Replacing the long-range repulsion in the anion of benzocyclobutadiene by a short-range lower bound

The neutral parent is C₈H₆, with the SMILES C1=Cc2ccccc21. Its eight carbons, numbered in that order, have one π orbital each, and the nine bonds are 1–2–…–8, 1–8 and 3–8. The Hamiltonian is H = −t Σ hᵢⱼ + U Σ nᵢ↑nᵢ↓ + Σ Vᵢⱼ(nᵢ − 1)(nⱼ − 1), where hᵢⱼ = Σσ (c†ᵢσ cⱼσ + h.c.) hops along a bond. Here t = 2.4 eV and U = 11.13 eV. The geometry is idealized as flat, with bonds of 1.4 Å and regular rings. The last sum has each pair of atoms once. At r Å apart, Vᵢⱼ is the Mataga–Nishimoto form U/(1 + Ur/14.4) rounded to 0.01 eV, which at the shortest distances gives 5.35 eV at 1.40 Å, 4.40 eV at 1.98 Å and 3.87 eV at 2.425 Å.

E₀ is the lowest energy of this finite Pariser–Parr–Pople model with nine π electrons. How much of the repulsion can a short-range model keep, while staying below it as an operator?

Bounds are rounded outwards (lower ones down, upper ones up), and the uniform repulsion W is rounded down. Errors come from the printed numbers.

Up to one-body terms the repulsion is ½Σᵢⱼ Vᵢⱼnᵢnⱼ, with Vᵢᵢ = U. Its rows for inequivalent atoms are:
atom 1: 11.13, 5.35, 4.40, 3.10, 2.68, 2.81, 3.60, 5.35
atom 3: 4.40, 5.35, 11.13, 5.35, 3.87, 3.52, 3.87, 5.35
atom 4: 3.10, 3.60, 5.35, 11.13, 5.35, 3.87, 3.52, 3.87
atom 5: 2.68, 2.81, 3.87, 5.35, 11.13, 5.35, 3.87, 3.52

Put xᵢ = nᵢ − ρᵢ, with ρ = (1.19, 1.19, 1.08, 1.1, 1.13, 1.13, 1.1, 1.08) rounded from the symmetry-averaged density of H's numerical ground state, so that Σxᵢ = 0; all eigenvalues below are on such neutral vectors. If V − W is positive semidefinite on them, dropping ½x·(V − W)x can only lower the energy. This is Onsager's argument, and it leaves the repulsion W and a one-body potential. The simpler model's ground state, tried in the full H, also gives an upper bound. A uniform on-site W can be as large as V's least eigenvalue, 4.502 eV, whose charge pattern is (0.28, −0.28, 0.50, −0.32, 0.26, −0.26, 0.32, −0.50). With W = 4.5 eV, the dropped term's mean in H's numerical ground state is spread over V's eigenvectors as follows.

eigenvalue v | ⟨x²⟩ along it | ½(v − 4.5)⟨x²⟩
4.502 | 0.6252 | 0.001
5.037 | 0.5228 | 0.140
5.268 | 0.5144 | 0.198
6.110 | 0.4234 | 0.341
6.878 | 0.2997 | 0.356
9.301 | 0.2118 | 0.508
12.036 | 0.1577 | 0.594

A small semidefinite program then chooses, for each of three ranges, a W that is positive semidefinite on neutral vectors and makes that mean nearly least, and V − W ⪰ 0 is checked exactly after rounding. The table has one entry of each symmetry class where some W isn't 0.

atom or pair | V | W on-site | W up to one bond | W up to two bonds
1 | 11.13 | 5.14 | 7.02 | 8.33
3 | 11.13 | 3.78 | 5.75 | 6.80
4 | 11.13 | 5.09 | 6.57 | 7.57
5 | 11.13 | 4.52 | 6.63 | 8.29
1–2 | 5.35 | 0 | 1.50 | 2.68
1–8 | 5.35 | 0 | 0.70 | 1.81
3–4 | 5.35 | 0 | 0.88 | 1.42
3–8 | 5.35 | 0 | 0.47 | 1.04
4–5 | 5.35 | 0 | 1.12 | 2.17
5–6 | 5.35 | 0 | 1.12 | 2.66
1–3 | 4.40 | 0 | 0 | 0.90
1–7 | 3.60 | 0 | 0 | 0.44
3–5 | 3.87 | 0 | 0 | 0.31
3–7 | 3.87 | 0 | 0 | −0.05
4–6 | 3.87 | 0 | 0 | 0.75

Each interacting model's energy is certified by Cholesky factorization in every spin sector, in about 2.4 s. The best determinant found gives −4.510 eV, which is 1.686 eV above the last row's upper bound. Errors are measured from that bound, as shares of this correlation energy.

W | largest eigenvalue of V − W | dropped term's mean in H's state | Σ⟨nᵢ↑nᵢ↓⟩ in the simpler model | E₀ ≥ | E₀ ≤ | lower bound's error
none (Hartree) | 12.04 | 8.337 | 2.49 | −16.187 | −4.359 | 593%
uniform on-site | 7.54 | 2.138 | 2.06 | −8.516 | −5.971 | 138%
on-site | 7.31 | 1.986 | 2.05 | −8.350 | −5.987 | 128%
up to one bond | 3.72 | 0.595 | 1.97 | −6.819 | −6.165 | 37%
up to two bonds | 0.31 | 0.073 | 1.95 | −6.270 | −6.195 | 4.4%
all of V | 0.00 | 0.000 | 1.95 | −6.197 | −6.196 | –

Cutting V off in the fluctuations x, while keeping the one-body potential, isn't safe. Taking U alone or U and the bonds' Vᵢⱼ as W leaves least eigenvalues of −6.63 and −7.70 eV in V − W, and gives energies of about −0.448 and −6.697 eV, the first of which is above E₀.